Building the Kantorovich potential of four electrons on 10 sites of a face-centred cubic lattice

A finite lattice model has four electrons, at most two per site. With coordinates in units of 1/√2, the sites are A (3,1,0), B (0,2,0), C (2,2,0), D (3,3,0), E (3,0,1), F (2,1,1), G (1,2,1), H (3,2,1), J (3,1,2), K (2,2,2). The Coulomb pair energy 60/r is rounded to w = 60, 42, 35, 30, 27, 23 at squared distances r² = 1, 2, 3, 4, 5, 7. A pair on one site has w = 120. The mean occupations are ρ = A 0.3, B 0.3, C 0.35, D 0.5, E 0.3, F 0.35, G 0.4, H 0.5, J 0.45, K 0.55. A plan is a mixture of configurations (lists of occupied sites) with these means, and V is the least mean repulsion of any plan. No quantum state with these occupations has less.

The pair energies are
    A   B   C   D   E   F   G   H   J   K
A 120  27  60  42  60  60  35  60  42  35
B     120  42  27  23  35  60  27  23  30
C         120  60  35  60  60  60  35  42
D             120  27  35  35  60  30  35
E                 120  60  30  42  60  35
F                     120  60  60  60  60
G                         120  42  35  60
H                             120  60  60
J                                 120  60
K                                     120

Given any potential u on the sites, call a configuration's repulsion minus its sum of u its net energy. If c is the lowest of the 615 net energies, averaging gives V ≥ c + Σ u_i ρ_i. Start from the Fermi–Amaldi potential, 3/4 of Σ_j w_ij ρ_j, rounded: u = A 155, B 117, C 170, D 149, E 140, F 181, G 161, H 186, J 163, K 173. The lowest is ADGJ, with c = 219 − 155 − 149 − 161 − 163 = −409, so V ≥ −409 + 646.85 = 237.85.

If every lowest configuration has at most k electrons in a set S, but ρ(S) > k, raising u on S by δ gains δ(ρ(S) − k), until a fuller configuration ties. Each step scans many sets for an S with a large gain. It lists the configurations that are lowest, then one that ties with them soonest and its present net energy.
1. S = CFH has ρ = 1.2 but gets none from ADGJ. CEHK has 2 there, at 274 − 170 − 140 − 186 − 173 = −395, so δ = 14/2 = 7. Now u = (155, 117, 177, 149, 140, 188, 161, 193, 163, 173), c = −409, V ≥ 246.25.
2. S = AFHJK has ρ = 2.15 but gets 2 from ADGJ, CEHK. ABHK has 3 there, at 239 − 155 − 117 − 193 − 173 = −399, so δ = 10. Now u = (165, 117, 177, 149, 140, 198, 161, 203, 173, 183), c = −429, V ≥ 247.75.
3. S = BCDGK has ρ = 2.1 but gets 2 from ABHK, ADGJ, BFHK, CEHK. BDFK has 3 there, at 222 − 117 − 149 − 198 − 183 = −425, so δ = 4. Now u = (165, 121, 181, 153, 140, 198, 165, 203, 173, 187), c = −437, V ≥ 248.15.
4. S = CFJ has ρ = 1.15 but gets at most 1 from ABHK, ADGJ, BDFK, BFHK, CEHK. BDFJ has 2 there, at 210 − 121 − 153 − 198 − 173 = −435, so δ = 2. Now u = (165, 121, 183, 153, 140, 200, 165, 203, 175, 187), c = −439, V ≥ 248.45.
5. S = BCG has ρ = 1.05 but gets 1 from ADGJ, BDFJ, BDFK, BFHK, CEHK. BCHJ has 2 there, at 247 − 121 − 183 − 203 − 175 = −435, so δ = 4. Now u = (165, 125, 187, 153, 140, 200, 169, 203, 175, 187), c = −443, V ≥ 248.65.
6. S = CFG has ρ = 1.1 but gets 1 from ADGJ, BCHJ, BDFJ, BDFK, BFHK, CEHK. CGHJ has 2 there, at 292 − 187 − 169 − 203 − 175 = −442, so δ = 1. Now u = (165, 125, 188, 153, 140, 201, 170, 203, 175, 187), c = −444, V ≥ 248.75.

The lowest configurations can now be mixed into ρ, and such a plan attains the bound:
probability | configuration | repulsion | sum of u
0.3 | ADGJ | 42 + 35 + 42 + 35 + 30 + 35 = 219 | 663
0.3 | CEHK | 35 + 60 + 42 + 42 + 35 + 60 = 274 | 718
0.15 | BFHK | 35 + 27 + 30 + 60 + 60 + 60 = 272 | 716
0.1 | BDFK | 27 + 35 + 30 + 35 + 35 + 60 = 222 | 666
0.05 | BDFJ | 27 + 35 + 23 + 35 + 30 + 60 = 210 | 654
0.05 | CGHJ | 60 + 60 + 35 + 42 + 35 + 60 = 292 | 736
0.05 | DFGJ | 35 + 35 + 30 + 60 + 60 + 35 = 255 | 699
Hence V = 0.3·219 + 0.3·274 + 0.15·272 + 0.1·222 + 0.05·210 + 0.05·292 + 0.05·255 = 248.75, which is 182.23 below the mean field, ½Σ_ij w_ij ρ_i ρ_j ≈ 430.98. Relative to that 182.23, the gap was 6.0% initially, 1.4% after step 1, 0.33% after step 3 and 0.055% after step 5.

An error in the potential leaves the bound valid, at this price:
change | a lowest configuration | change in c | change in Σ u_i ρ_i | loss
u_K + 5 | BDFK | −5 | 2.75 | 2.25
u_K − 5 | ADGJ | 0 | −2.75 | 2.75
u_H + 5 | BCHJ | −5 | 2.5 | 2.5
u_H − 5 | ADGJ | 0 | −2.5 | 2.5
u_G + 5 | ADGJ | −5 | 2 | 3
u_G − 5 | BCHJ | 0 | −2 | 2
u_F + 5 | BDFJ | −5 | 1.75 | 3.25
u_F − 5 | ADGJ | 0 | −1.75 | 1.75